Weighted clusters for the spin-1/2 Heisenberg model on the anisotropic kagome lattice, J = (1, 0.6)

Spins 1/2 sit on the infinite anisotropic kagome lattice. Its 2D cell has three sites (A, B1, B2), and B1(0,1) is B1 shifted by (0,1) cells. Each cell's six bonds form two symmetry classes:
class 1, J₁ = 1: A–B1, A–B1(0,1), A–B2, A–B2(−1,1) (making a connected net)
class 2, J₂ = 0.6: B1–B2, B1–B2(−1,0) (making chains)
H = Σ J Sᵢ·Sⱼ counts each bond once, with ħ = 1. Bound the ground-state energy per site, e.

Bounds are rounded outwards (lower ones down, upper ones up), and a tiny safety margin can shift even round values. Gaps and percentages come from the printed numbers.

Let c₁, c₂ be the means of ⟨S·S⟩ over each class. Then e = (4/3)c₁ + 0.4 c₂. Adding angular momenta shows 4c₁ ≥ −3/2 on a four-arm star (A, B1, B2, B1(0,1), B2(−1,1)) and 2c₁ + c₂ ≥ −3/4 on a triangle (A, B1, B2). Multiplying by 2/15 and 0.4 and summing gives e ≥ −0.5000.

Any state bounds e from above. These repeat a unit along the given cell vectors, perhaps with commuting or disjoint gates on top, so that interval arithmetic can evaluate them on the infinite lattice.
optimized unit | repeated by | e ≤
three unentangled spins | (1,0) (0,1) | −0.2388
three spins with 6 commuting gates exp(−iθSᶻSᶻ), one a bond, in local axes | (1,0) (0,1) | −0.3760
one 12-site cluster | (2,−2) (1,1) | −0.3637
one 15-site cluster joined by three 4-site gates | (2,−3) (1,1) | −0.3906

For Anderson's cluster bound, spread one cell's total couplings, 4 for c₁ and 1.2 for c₂, over the matching terms in a cluster, to make an operator W. Averaged over its symmetry copies, ⟨W⟩ = 3e in the ground state, so e ≥ λ/3 for its lowest eigenvalue λ. The weights can be tuned, and other terms added with weights that cancel over equivalent places, since neither changes that average. These are six of 49 clusters tried with tuned weights, each the best trade-off of bound and simplicity in its size range, except V, picked as a weaker contrast:
I, A with its four neighbours: A, B1, B2, B1(0,1), B2(−1,1)
II, a class-1 bond with its five neighbours and one further site: A, B1, B2, B2(−1,1), B1(0,1), B2(−1,0), A(0,−1), A(−1,0)
III, B1 with its four neighbours and six further sites: B1, A, A(0,−1), B2, B2(−1,0), B2(0,−1), B2(−1,1), B1(0,1), B1(0,−1), A(−1,0), A(1,−1)
IV, a triangle with its six neighbours and four further sites: A, B1, B2, A(0,−1), A(1,−1), B1(1,0), B2(−1,0), B1(0,1), B2(−1,1), B2(0,−1), B1(1,−1), B1(0,−1), B2(1,−1)
V, A with its four neighbours and eight further sites: A, B1, B2, B1(0,1), B2(−1,1), B1(1,0), B2(−1,0), B2(0,1), B1(−1,1), A(0,1), A(0,−1), A(1,−1), A(−1,1)
VI, a hexagon with its six neighbours and four further sites: A, B2, B1(1,0), A(1,0), B2(0,1), B1(0,1), A(0,1), A(1,−1), B1, B2(1,0), B1(1,1), B2(−1,1), B1(1,−1), B1(0,2), B2(1,−1), B2(−1,2)

The table has certified lower bounds on e, with the number of free weights in brackets. The gap is from a row's best bound to the best trial state's energy, relative to that energy's magnitude, 0.3906.
cluster | sites | bonds by class | equal weights | tuned weights | added pair terms | added four-site terms | gap | seconds
I | 5 | 4+2 | −0.4334 | none free | none free | none free | 11% | <0.1
II | 8 | 7+3 | −0.5349 | −0.4248 (8) | −0.4242 (15) | −0.4229 (50) | 8.3% | 0.3
III | 11 | 10+4 | −0.5141 | −0.4189 (5) | −0.4183 (13) | −0.4146 (78) | 6.1% | 4
IV | 13 | 12+7 | −0.4443 | −0.4143 (9) | −0.4138 (24) | not run | 5.9% | 2
V | 13 | 12+6 | −0.5039 | −0.4209 (3) | −0.4203 (6) | not run | 7.6% | 1
VI | 16 | 16+8 | −0.4181 | −0.4107 (5) | −0.4102 (14) | not run | 5.0% | 25
On VI, tuned weights close 27% of the gap from −0.4181 and added pair terms 1.8%. The 11 sites of III beat the 13 of V by 0.0057.

Number the sites of VI from 1 to 16. Each row's terms share its weight evenly.
for | terms | equal weight | mean in a ground state of that W | tuned weight
c₁ | 1–2, 1–6, 3–4, 4–5 | 1 | −0.129 | 1.196
c₁ | 1–9, 1–12, 4–10, 4–11 | 1 | −0.383 | 0.996
c₁ | 2–8, 3–8, 5–7, 6–7 | 1 | −0.468 | 1.188
c₁ | 7–14, 7–16, 8–13, 8–15 | 1 | 0.000 | 0.62
c₂ | 2–3, 5–6 | 0.3 | 0.198 | 0.437
c₂ | 2–9, 3–10, 5–11, 6–12 | 0.6 | −0.182 | 0.636
c₂ | 13–15, 14–16 | 0.3 | −0.750 | 0.127
Equal weights let c₁ be −0.468 on 2–8 but 0.000 on the equivalent 7–14. Tuning gives these two terms the weights 0.30 and 0.16, and both means become −0.267 in a mixture of the tuned W's lowest states. For total Sᶻ = 0, 1, 2, 3, 4, W's lowest levels are −1.2323, −1.2315, −1.2315, −1.2277, −1.2078, and no other sector goes below the least of them. With these rounded weights, interval Cholesky factorization proves W ≥ −1.2323, so e ≥ −0.4108. The table's −0.4107 comes from a separate certificate, with the weights tuned to seven decimals.

That optimum still tells apart operators that the lattice makes equivalent. Added terms equalize the set below, the best of up to four tried, using one of the nine further free weights.
added terms | mean beforehand | weight
S·S on 2–5, 3–6 | 0.014 | 0.0131
S·S on 9–13, 10–15, 11–14, 12–16 | −0.077 | −0.0131
The seven earlier weights are now 1.1675, 0.9755, 1.1932, 0.6638, 0.4274, 0.6312, 0.1414. With this rounding, W ≥ −1.2315, so e ≥ −0.4105, a gain of 0.0003. The table's −0.4102 comes from a separate certificate, with all 14 free weights tuned to seven decimals.

The best lower bound is the table's entry for VI with added pair terms, whose certificate isn't printed. So −0.4102 ≤ e ≤ −0.3906, which is 0.1518 to 0.1714 below the unentangled state's −0.2388. Diagonalizing 18 sites with periods (2,1) (2,−2) gives an uncertified −0.4106, which the lower bound rules out for the infinite lattice.
uncertified mean | optimum of cluster VI | best trial state | difference × coefficient in e
c₁ | −0.2708 | −0.3305 | −0.0796
c₂ | −0.1226 | 0.1251 | 0.0991
The last column adds up to 0.0195, which differs from cluster VI's gap of 0.0196 owing to rounding.

Retuning cluster IV, without added terms, at other values of J₂ gives these bounds, beside its uncertified means:
J₂ | e ≥ | c₁ | c₂
0 | −0.4843 | −0.36 | 0.22
0.2 | −0.4547 | −0.36 | 0.22
0.4 | −0.4259 | −0.36 | 0.21
0.8 | −0.4376 | −0.25 | −0.20
1 | −0.4680 | −0.22 | −0.25
1.4 | −0.5490 | −0.14 | −0.38
Used as a trial state at another J₂, the original ground state has energy e + ((2/3)c₂)(J₂ − 0.6), which can't be below that row's bound. Since e ≤ −0.3906, J₂ = 1 gives c₂ ≥ (−0.4680 + 0.3906)/(4/15) ≥ −0.291 and J₂ = 0 gives c₂ ≤ (−0.4843 + 0.3906)/(−0.4) ≤ 0.235.